³⁴Cl in the d5/2–s1/2–d3/2 shell model with a surface delta force, spin 2

³⁴Cl is modelled as nine protons and nine neutrons outside an inert ¹⁶O core, in the finite basis of the orbits 0d5/2, 1s1/2 and 0d3/2 at ε = 0, 0.9 and 5.1 MeV. They interact only through the surface delta force −4πA δ(Ω₁₂), with all radial integrals set to 1 and A = 0.7 MeV. Bound E, the lowest of the 1,084 levels with spin I = 2.

After allowing for any numerical error, bounds are rounded outwards (lower ones down, upper ones up). Gaps come from the printed numbers, and each set of other percentages is rounded to sum to 100%, counting any unlisted rest.

Diagonal elements of the interaction V, in MeV:
d5/2–d5/2, J = 0…5: −2.10, −1.14, −0.48, −0.64, −0.20, −1.00
d5/2–s1/2, J = 2, 3: −0.56, −1.40 (T = 0) and −0.84, 0 (T = 1)
d5/2–d3/2, J = 1…4: −2.52, −1.00, −0.52, −1.00 (T = 0) and 0, −0.24, 0, −0.80 (T = 1)
s1/2–s1/2, J = 0, 1: −0.70, −0.70
s1/2–d3/2, J = 1, 2: −1.40, −0.84 (T = 0) and 0, −0.56 (T = 1)
d3/2–d3/2, J = 0…3: −1.40, −0.84, −0.28, −0.84
Between J = 0 pairs in d5/2, s1/2, d3/2, V ≈ [−2.10, −1.21, −1.71; −1.21, −0.70, −0.99; −1.71, −0.99, −1.40].

Average over all determinants of protons (d5/2)⁶ (s1/2)² (d3/2)¹, neutrons (d5/2)⁶ (s1/2)² (d3/2)¹. Pair counts times means of the unrounded V, isospin 0 then 1, are 21·(−0.900) + 45·(−0.420) for d5/2–d5/2, 12·(−1.050) + 36·(−0.350) for d5/2–s1/2, 6·(−1.050) + 18·(−0.350) for d5/2–d3/2, 3·(−0.700) + 3·(−0.700) for s1/2–s1/2, 2·(−1.050) + 6·(−0.350) for s1/2–d3/2 and (5/8)·(−0.840) + (3/8)·(−0.467) for d3/2–d3/2. With Σε = 13.8, this centroid, taken without regard to spin, is −70.90.

H is the sum over 153 pairs of V + (ε₁ + ε₂)/17, whose lowest eigenvalues, with their (J, T), are at least −4.000 (0, 1), −3.989 (1, 0), −2.324 (3, 0), −2.216 (2, 1), −2.146 (2, 0), −2.029 (1, 0), −1.001 (5, 0) and −0.778 (4, 1). So E ≥ 153·(−4.000) ≥ −612.00. By Yang's bound one pair state holds at most 18·8/(2·24) = 3 pairs, so filling the multiplets gives E ≥ 9·(−4.000) + 9·(−3.989) + 21·(−2.324) + 45·(−2.216) + 15·(−2.146) + 9·(−2.029) + 33·(−1.001) + 12·(−0.778) ≥ −313.25.

Minimizing ⟨H⟩ over two-body density matrices that obey necessary conditions gives a lower bound. Coupled to good angular momentum, the matrix has 63 entries, with ⟨I²⟩ = 6 (which fixes the spin only on average). D, Q and G require ⟨O†O⟩ ≥ 0 for O = aa, a†a† and a†a, and T1 and T2 require ⟨O†O + OO†⟩ ≥ 0 for a†a†a† and a†a†a, in blocks labelled by the rank and isospin of O. Where a row's optimum clearly violates a block not yet imposed, one is named.
conditions | blocks, largest size | E ≥ | gap | violated eigenvalue | time
D | 10, 5 | −440.66 | 8771% | G(0, 1): −16 | 40 ms
DQ | 20, 5 | −89.43 | 409% | G(0, 1): −1.7 | 70 ms
DG | 22, 8 | −78.53 | 149% | Q(0, 1): −0.24 | 0.1 s
DQG | 32, 8 | −76.86 | 109% | T2(3/2, 1/2): −0.075 | 0.1 s
+T1 | 45, 22 | −76.86 | 109% | T2(3/2, 1/2): −0.075 | 0.3 s
+T2 | 60, 66 | −75.59 | 79% | – | 1 s
From above, diagonalization (5,052 states, 3 s) gives −72.27. So −75.59 ≤ E ≤ −72.27 MeV, with the lower bound from the +T2 row, whose own certificate isn't printed. Gaps to that upper bound are shares of 4.20 MeV, the depth of V's lowest eigenvalue.

In the trial state, the DQG certificate's squares make up its gap of 4.59 MeV (G 88%, Q 12%). Of its 12 G blocks, these matter most. Listed, from unrounded values, are the lowest eigenvalue at the DQ optimum, the MeV lost if the block is dropped, its squares' value in the trial state, and the main transitions in its leading square.
block | eigenvalue | loss | value | transitions
(0, 1) | −1.66 | 3.7 | 1.11 | 56% d5/2→d5/2, 25% d3/2→d3/2, 19% s1/2→s1/2
(1, 0) | −0.17 | 2.1 | 0.32 | 74% d3/2→d5/2, 10% d3/2→d3/2, 7% d5/2→d5/2
(1, 1) | −0.43 | 1.3 | 1.46 | 51% d3/2→d5/2, 24% d5/2→d5/2, 13% s1/2→s1/2
(2, 0) | −0.48 | 1.0 | 0.54 | 34% d3/2→d5/2, 31% d3/2→s1/2, 11% s1/2→d5/2
(3, 0) | −0.28 | 0.46 | 0.44 | 53% d5/2→d5/2, 30% d3/2→d5/2, 11% d3/2→d3/2
(2, 1) | −0.51 | 0.21 | 0.16 | 37% d3/2→d5/2, 25% d3/2→s1/2, 25% s1/2→d5/2

The orbits' occupations (uncertified), and the number of pairs in the fullest J = 0 isotriplet:
optimum | d5/2 | s1/2 | d3/2 | pairs
DQ | 10.78 | 3.22 | 4.00 | 2.39
DQG | 11.02 | 3.49 | 3.49 | 3.64
+T1 | 11.02 | 3.49 | 3.49 | 3.64
+T2 | 11.22 | 3.63 | 3.16 | 3.30
diagonalization | 11.67 | 3.74 | 2.59 | 2.99

The lowest level of each of these spins, with the same H, has these two lower bounds and upper bound:
I | DQG | +T2 | E ≤
0 | −77.54 | −76.10 | −74.09
1 | −77.34 | −76.14 | −73.14
2 | −76.86 | −75.59 | −72.27
3 | −76.10 | −74.72 | −72.92
4 | −75.04 | −73.53 | −69.69
5 | −73.68 | −72.01 | −69.21
6 | −72.01 | −70.14 | −67.13
These figures can't order I = 1, 2 or 3 against I = 0. Above the I = 0 level, I = 4 lies at 0.56 to 6.41, I = 5 lies at 2.08 to 6.89 and I = 6 lies at 3.95 to 8.97 MeV. A mixture of the I = 0 and 3 trial states has the same ⟨I²⟩ as I = 2 and an energy of at most −73.50, so no further positivity condition could lift that spin's bound above that energy.